29 electrons in a two-dimensional parabolic dot

N = 29 electrons have H = Σ½(pᵢ² + rᵢ²) + ΣV(rᵢⱼ) on ℝ², in oscillator units, with V = 0.5/r for each of 406 pair distances r. The ratio of the oscillator length to the effective Bohr radius is thus 0.5. E is the ground-state energy.

Bounds are rounded outwards (lower ones down, upper ones up), and the constants in the tangent bound in the safe direction. Gaps come from the printed numbers.

Filling shells gives 2 × 1 + 4 × 2 + 6 × 3 + 8 × 4 + 9 × 5 = 105 for V = 0, of which 104 is internal. Keeping fractions x of the internal kinetic energy and y of the trap leaves 104√(xy).

Tangent: convexity in r² gives 1/r ≥ 3/(2 × 3.15) − r²/(2 × 3.15³). Over 406 pairs that uses 29 × 0.5/3.15³ ≤ 0.46392 of the trap, so E ≥ 1 + 104√0.53608 + 304.5/3.15, at least 173.81.

Pairs: give them 0.05 of the kinetic energy and 0.48 of the trap, as 0.1p²/29 + 0.48r²/58 + 0.5/r each. Its levels are certified to be at least 0.2500 if even and 0.2504 if odd, and the Young diagram [2¹⁴,1] allows the most even pairs, (406 − 182)/2 = 112. So E ≥ 1 + 104√(0.95 × 0.52) + 112 × 0.2500 + 294 × 0.2504 ≥ 175.71. Giving them everything, as Hall and Post do, yields 153.47.

Onsager: centre a countercharge 29 on the centre of mass, ρ = 0, with surface density ∝ √(4.05² − ρ²). In the plane its potential is at least 21.75π(1 − ρ²/32.805)/4.05, and its self-energy is 252.3π/4.05. Spreading each electron on a sphere of radius 4.05/√87 costs at most √87/4.05. As field energy is positive, ΣV + 0.51430 × ½Σρᵢ² ≥ 0.5 × (293.564 − 66.789) up to rounding, so E ≥ 1 + 104√0.48570 + 113.388, at least 186.86.

From above, average the C(10, 9) determinants of least quanta at internal frequency Ω. By relative quanta q, with 1/r in units of √(πΩ/2):
q | pairs | ⟨1/r⟩ | product
0 | 2011/64 | 1 | 31.422
1 | 3765/32 | 1/2 | 58.828
2 | 2547/64 | 1/2 | 19.898
3 | 411/4 | 3/8 | 38.531
4 | 1735/64 | 3/8 | 10.166
5 | 1809/32 | 5/16 | 17.666
6 | 749/64 | 5/16 | 3.657
7 | 273/16 | 35/128 | 4.666
8 | 63/32 | 35/128 | 0.538
The sum is 185.372, so the energy is 1 + 52(Ω + 1/Ω) + 116.165√Ω, and Ω = 0.65 gives E ≤ 208.46.

Relative to the shift 208.46 − 105, the gaps are 33% for the tangent, 32% for pairs and 21% for Onsager, so 186.86 ≤ E ≤ 208.46.

For other N:
N | free | tangent point | tangent bound | radius | Onsager | Ω | upper
14 | 36 | 2.6 | 54.39 | 3.45 | 55.08 | 0.7 | 63.55
28 | 100 | 3.15 | 164.55 | 4.05 | 176.39 | 0.65 | 197.06
30 | 110 | 3.2 | 183.21 | 4.1 | 197.53 | 0.64 | 220.06
58 | 296 | 3.85 | 529.89 | 4.85 | 599.23 | 0.6 | 650.62